Error bounds on the spatial extent of NaBr

NaBr has a bond of 2.51 Å, with z pointing from Na to Br. Ĥ is the Coulomb Hamiltonian of 8 electrons (38 more are frozen) in 9 orbitals: 10σ² 11σ² 5π⁴ of Hartree–Fock (RHF) in cc-pVTZ, and the span of their 5 most occupied MP2 natural virtuals. Its rounded integrals define a finite-basis problem, not the continuum one. Energies are in mEh, with totals counted from E(RHF) = −2734.405 Eh. The Fock levels are 10σ −882 (91% on Br), 11σ −347 (95% on Br), 5π −329 (97% on Br), 6π 634, 12σ 651 and 2δ 714. Percentages are uncertified weights of orbitals on atoms and, below, of vectors in excitations i → a of the RHF determinant (only the largest are listed).

ψ is the lowest of 1380 ¹A₁ states (in C₂v), and A is the spatial extent, Σr² over the 8 active electrons, about the centre of nuclear charge (in a₀²). Operators are projected on these states. Enclose ⟨A⟩ in ψ from the means E, a and standard deviations σ, Δ of Ĥ, A in trial states φ: the normalized Møller–Plesset wavefunctions through a given order. A sharp floor under the second level may be used. Bounds are rounded outwards. Widths are taken from the printed bounds; other table entries, intermediate steps and diagnostics use unrounded values.

As an exception, ratios quoted in the text come from the printed numbers. Bounds on sin θ and the margin after ± are rounded up, and the worst-case cos θ down.

The one-electron matrix of A has the rounded eigenvalues 3.46, 6.14 (×2), 6.33, 6.42 (×2), 7.85 (×2), 9.12. Filling the unrounded ones from either end with 4 pairs gives A₋ = 44.1 ≤ A ≤ A₊ = 62.6. Shell by shell, RHF gives 2×4.793 (10σ) + 2×7.184 (11σ) + 4×7.101 (5π) ≈ 52.36. The determinant's Δ² = 4×0.849² (5π → 6π) + 2×1.17² (11σ → 12σ) + 2×0.327² (10σ → 12σ) ≈ 2.42², and its σ² = 402² is 25% 5π² → 2δ², 20% 11σ 5π → 6π 2δ and 19% 11σ 5π → 6π 12σ. The second ¹A₁ level (96% 5π → 6π), rounded down, is β = 543. A verified Cholesky factorization of Ĥ − β plus a rank-one term proves that only ψ lies below it (this step needs the whole matrix, and is not timed below).

Write ψ = φ cos θ + χ sin θ, with χ ⊥ φ. Any admixture of levels above β adds to the spread of φ's energy, so (Temple, Eckart) tan θ ≤ σ/(β − E), which for order 1 is 103.7/(543 + 83.5): at worst, sin θ = 0.1634 and cos θ = 0.9865. If B ⪰ 0 has mean b in φ, Cauchy–Schwarz gives ⟨B⟩ ≥ ⟨ψ|B|φ⟩²/b ≥ (b cos θ − Δ sin θ)²/b for a positive bracket (Weinhold). Here a = 52.32 and Δ = 2.115. For B = A − 44.1 the bracket is 8.22×0.9865 − 2.115×0.1634 = 7.76, so ⟨A⟩ ≥ 44.1 + 7.76²/8.22 ≈ 51.4. For B = 62.6 − A the bracket is 10.28×0.9865 − 2.115×0.1634 = 9.80, so ⟨A⟩ ≤ 62.6 − 9.80²/10.28 ≈ 53.3. Without Δ, the bound a ± (A₊ − A₋) sin θ = 52.32 ± 3.03 is 3.2 times as wide.

The same steps for each trial state, with the milliseconds taken to find it, give:
φ | dimension | ms | E | σ | a | Δ | sin θ ≤ | lower | upper
RHF | 1 | <0.1 | 0.0 | 402 | 52.36 | 2.42 | 0.595 | 47.3 | 58.1
order 1 | 68 | 2 | −83.5 | 104 | 52.32 | 2.12 | 0.164 | 51.4 | 53.3
order 2 | 723 | 3 | −87.3 | 27.3 | 52.31 | 2.08 | 0.0434 | 52.11 | 52.52
order 3 | 1334 | 5 | −87.5 | 7.55 | 52.31 | 2.08 | 0.0120 | 52.26 | 52.37
order 4 | 1380 | 6 | −87.6 | 2.46 | 52.313 | 2.08 | 0.00390 | 52.296 | 52.329
order 6 | 1380 | 9 | −87.6 | 0.336 | 52.3124 | 2.08 | 0.000534 | 52.3102 | 52.3147
order 8 | 1380 | 13 | −87.6 | 0.0527 | 52.31243 | 2.08 | 8.36×10⁻⁵ | 52.31208 | 52.31278

The RHF value, 52.357872, is first excluded by order 4, and order 8 proves that correlation in this space lowers ⟨A⟩ by 0.04509 to 0.04580 a₀². The width at order 8 is 1.5% of 0.0455, the distance from RHF's 52.3579 to the uncertified true 52.3124.

Diagonalization (uncertified) gives E₀ = −87.56 and ⟨A⟩ = 52.312429, and locates the slack. For some of the trial states, the table compares the bound on sin θ that an exact E₀ would allow with the true value, and then shows what the error χ is made of and how much it changes ⟨A⟩:
φ | E − E₀ | Eckart's √((E − E₀)/(β − E₀)) | true sin θ | χ | unsigned cosine of χ and (A − a)φ | linear term, sin 2θ ⟨χ, Aφ⟩ | ⟨A⟩ − a
order 1 | 4.1 | 0.081 | 0.043 | 44% doubles | 0.040 | −0.0072 | −0.0094
order 2 | 0.29 | 0.022 | 0.012 | 46% doubles | 0.032 | −0.0016 | −0.0017
order 3 | 0.024 | 0.0062 | 0.0036 | 53% doubles | 0.030 | −0.00046 | −0.00047
order 4 | 0.0028 | 0.0022 | 0.0013 | 52% doubles | 0.032 | −0.00017 | −0.00017
order 6 | 5.5×10⁻⁵ | 0.00030 | 0.00018 | 44% doubles | 0.027 | −2.0×10⁻⁵ | −2.0×10⁻⁵

At order 2, the bound on sin θ is 3.6 times the truth: it allows for an error only 631 above E₀, while the root-mean-square excitation is 2330.

With order 8's sin θ ≤ 8.36×10⁻⁵, other observables are bounded too:
observable | range | RHF | a | Δ | lower | upper
number of promoted electrons, the total occupation of the orbitals that RHF leaves empty | [0, 8] | 0 | 0.09592 | 0.436 | 0.09584 | 0.09600
dipole moment μ_z, Σqz over all charges q, about the centre of nuclear charge (in D) | [−27.3, 10.5] | −9.4343 | −9.4056 | 5.65 | −9.4066 | −9.4046

Varying Na–Br, with new orbitals, order 8 gives:
Na–Br | β − E | σ | sin θ ≤ | range | a | Δ | lower | upper
2.20 Å | 636 | 0.0530 | 8.33×10⁻⁵ | [41.1, 59.7] | 49.66497 | 2.37 | 49.66457 | 49.66537
2.51 Å | 631 | 0.0527 | 8.36×10⁻⁵ | [44.1, 62.6] | 52.31243 | 2.08 | 52.31208 | 52.31278
2.90 Å | 613 | 0.0530 | 8.65×10⁻⁵ | [46.6, 68.3] | 56.15486 | 2.16 | 56.15448 | 56.15524
3.40 Å | 575 | 0.0535 | 9.32×10⁻⁵ | [49, 77.7] | 61.7615 | 2.92 | 61.7609 | 61.7621
4.00 Å | 564 | 0.0520 | 9.23×10⁻⁵ | [51.9, 90.5] | 69.4030 | 4.21 | 69.4022 | 69.4039

So ⟨A⟩ rises at each step from 2.20 Å to 4.00 Å.